7 repelling beads joined by 9 springs

Classical beads a to g move in three dimensions. Each of the springs ab, af, bc, bd, bg, cd, cf, cg, de has the energy r²/2, and each of the 21 pairs of beads adds 1/r, r being their distance. Springs can cross. Enclose the lowest energy E₀.

Bounds are rounded outwards (lower ones down, upper ones up), the best c down, and energies in other dimensions up. Gaps come from the printed bounds.

For any w > 0, 1/r ≥ m(w) − wr²/2 with m = (3/2)w^(1/3), and equality at w = 1/r³. Giving each pair a weight w leaves Σ m(w) plus a quadratic form in the positions, with the matrix Ω = L − L(w), where L is the springs' graph Laplacian and L(w) that of the weights. So Ω ⪰ 0 proves E₀ ≥ Σ m(w).

Equal weights. The degrees are 2, 4, 4, 3, 1, 2, 2, and det(λ − L) = λ(λ² − 8λ + 14)(λ⁴ − 10λ³ + 32λ² − 38λ + 14). Its lowest nonzero root, 0.6837, must cover the eigenvalue 7w of L(w), so w = 0.09767 (rounded down) and E₀ ≥ 14.50.

Paths. There are 9, 9, 3 pairs at graph distances D = 1, 2, 3. Try w = c/D³. By Cauchy–Schwarz a pair's r² is at most D times the sum of r² along a shortest path, so it loads each spring there by c/D², shared equally among such paths. The loads, divided by c, are
ab cf: 1 + 3/4 + 1/9 = 1.8611
de: 1 + 2/4 + 3/9 = 1.8333
bd cd: 1 + (5/2)/4 + (3/2)/9 = 1.7917
bg cg: 1 + (3/2)/4 + (1/2)/9 = 1.4306
af bc: 1 + 1/4 = 1.25
Loads up to 1 keep Ω ⪰ 0, so c ≈ 0.5373. The unrounded c gives m ≈ 1.2195, 0.6097, 0.4065 and E₀ ≥ 17.68. Testing Ω directly allows c = 0.5873, for 18.21.

Free weights. E is convex in the Gram matrix of the beads, so its minimum in 6 dimensions is easy to find, and its unrounded distances give the best w, here rounded down.
pairs | D | r | w | m
ab cf | 1 | 1.305 | 0.449 | 1.1486
af | 1 | 1.113 | 0.726 | 1.3481
bc | 1 | 0.966 | 1.1 | 1.5484
bd cd | 1 | 1.262 | 0.497 | 1.1882
bg cg | 1 | 1.143 | 0.67 | 1.3126
de | 1 | 1.241 | 0.523 | 1.2085
ac bf | 2 | 1.667 | 0.215 | 0.8986
ad df | 2 | 2.336 | 0.0784 | 0.6420
ag fg | 2 | 2.058 | 0.114 | 0.7273
be ce | 2 | 2.454 | 0.0676 | 0.6110
dg | 2 | 1.818 | 0.166 | 0.8244
ae ef | 3 | 3.487 | 0.0235 | 0.4296
eg | 3 | 2.935 | 0.0395 | 0.5108
Ω has the diagonal 0.394, 1.001, 1.001, 1.16, 0.255, 0.394, 0.227, and exact elimination finds only the positive pivots 0.394, 0.231, 0.190, 0.377, 0.0009, 0.002. So E₀ ≥ 19.356. Weights of 14 digits (<0.01 s) give 19.371414, and with the best of 150 descents in 3D,
19.371414 ≤ E₀ ≤ 19.371415.

Relative to the upper bound, the gap is 25% with equal weights, 8.7% with paths, 6.0% with the best c and under 0.0001% with free weights. The relaxed optimum spans 3 dimensions (numerically), with Σx² = 9.00, 2.22, 1.09 along its principal axes. The best energies found in 1D (22.2490) and in 2D (19.7730) obey the same bound.